Width of the first band of the optical superlattice −5 cos 2x + 4 cos 4x

An atom on the infinite line has H = −d²/dx² + V with V = −5 cos 2x + 4 cos 4x, of period π, in recoil units. Bound the width of band 1, counting the lowest as 1.

Bounds are rounded outwards (lower ones down, upper ones up). Percentages, and bounds on the width for this V, come from the printed numbers.

V is even, so by Floquet theory gap n lies between the levels aₙ and bₙ that grow out of cos nx and sin nx. Band 1 runs from a₀ to min(a₁, b₁), and bounding all three as below shows that these are a₀ and a₁. Subdividing the period proves V ≥ v = −4.79, against −9 from the amplitudes alone.

a₀ is the lowest level among 1, cos 2x, cos 4x, …, where
V × 1 = −5 cos 2x + 4 cos 4x
V cos 2x = −2.5 + 2 cos 2x − 2.5 cos 4x + 2 cos 6x
V cos 4x = 2 − 2.5 cos 2x − 2.5 cos 6x + 2 cos 8x
V cos 6x = 2 cos 2x − 2.5 cos 4x − 2.5 cos 8x + 2 cos 10x
Twice the mean of f(H − E)g, for f and g up to cos 6x, is the matrix

  [−2E, −5, 4, 0]
  [−5, 6 − E, −2.5, 2]
  [4, −2.5, 16 − E, −2.5]
  [0, 2, −2.5, 36 − E]

At E = −1.8031 its pivots in Gaussian elimination (exact in sign) are 3.61, 0.871, 2.71 and −0.0883. As one is negative, min–max gives a₀ < −1.8031. On the omitted waves H − E ≥ q² + v − E, where q ≥ 8 is the wave number. So the Schur complement is at least the matrix minus Σ uuᵀ/(q² + v − E), with u each wave's column of couplings. For the lower bound take E = −1.8035:

omitted | u | denominator
cos 8x | (0, 0, 2, −2.5) | 64 − 4.79 + 1.8035 = 61.0135
cos 10x | (0, 0, 0, 2) | 100 − 4.79 + 1.8035 = 97.0135

The entries that change are
(3, 3): 17.8035 − 4/61.0135 ≈ 17.73794
(3, 4): −2.5 + 5/61.0135 ≈ −2.41805
(4, 4): 37.8035 − 6.25/61.0135 − 4/97.0135 ≈ 37.65983

The pivots become 3.61, 0.873, 2.68 and 0.0895. As none is negative, a₀ ≥ −1.8035.

a₁ is the lowest level among cos x, cos 3x, cos 5x, …, where
V cos x = −2.5 cos x − 0.5 cos 3x + 2 cos 5x
V cos 3x = −0.5 cos x − 2.5 cos 5x + 2 cos 7x
V cos 5x = 2 cos x − 2.5 cos 3x − 2.5 cos 7x + 2 cos 9x
V cos 7x = 2 cos 3x − 2.5 cos 5x − 2.5 cos 9x + 2 cos 11x
Up to cos 7x the matrix is

  [−1.5 − E, −0.5, 2, 0]
  [−0.5, 9 − E, −2.5, 2]
  [2, −2.5, 25 − E, −2.5]
  [0, 2, −2.5, 49 − E]

At E = −1.6605 its pivots are 0.161, 9.10, 0.210 and −2.37. As one is negative, a₁ < −1.6605. For the lower bound take E = −1.6608:

omitted | u | denominator
cos 9x | (0, 0, 2, −2.5) | 81 − 4.79 + 1.6608 = 77.8708
cos 11x | (0, 0, 0, 2) | 121 − 4.79 + 1.6608 = 117.8708

The entries that change are
(3, 3): 26.6608 − 4/77.8708 ≈ 26.609433
(3, 4): −2.5 + 5/77.8708 ≈ −2.435791
(4, 4): 50.6608 − 6.25/77.8708 − 4/117.8708 ≈ 50.546603

The pivots become 0.161, 9.11, 0.215 and 0.905. As none is negative, a₁ ≥ −1.6608.

So 0.1423 ≤ a₁ − a₀ ≤ 0.143. With other numbers of waves in each sector:

waves | a₀ | a₁ | uncertainty/width | time
1 | [−4.2, 0.1] | [−1.73, −1.49] | 3183% | 2 ms
2 | [−1.85, −1.63] | [−1.69, −1.52] | 273% | 2 ms
3 | [−1.808, −1.776] | [−1.6610, −1.6594] | 24% | 2 ms
4 | [−1.80344, −1.80316] | [−1.66078, −1.66055] | 0.36% | 2 ms
5 | [−1.803424, −1.803387] | [−1.6607673, −1.6607656] | 0.027% | 2 ms
6 | [−1.80342144, −1.80342138] | [−1.66076718, −1.66076712] | 8.4×10⁻⁵% | 2 ms

The width therefore lies in [0.14265420, 0.14265432], about 14% of the free value 1 − 0.

A band's Wannier function is centred on x = 0 if its two edges have the same parity, and on π/2 otherwise (Kohn, Zak). Certified with up to 24 waves, and rounded outwards:

band | bottom | top | centre
1 | a₀ ≥ −1.81 | a₁ ≤ −1.66 | 0
2 | b₁ ≥ 0.94 | b₂ ≤ 1.50 | 0
3 | a₂ ≥ 6.38 | a₃ ≤ 8.56 | 0

Changing one amplitude:

amplitude of cos 4x | width of band 1
−4 | [0.0309, 0.0310]
0 | [0.0767, 0.0768]
2 | [0.110, 0.111]
4 | [0.142, 0.143]
8 | [0.171, 0.172]
12 | [0.148, 0.149]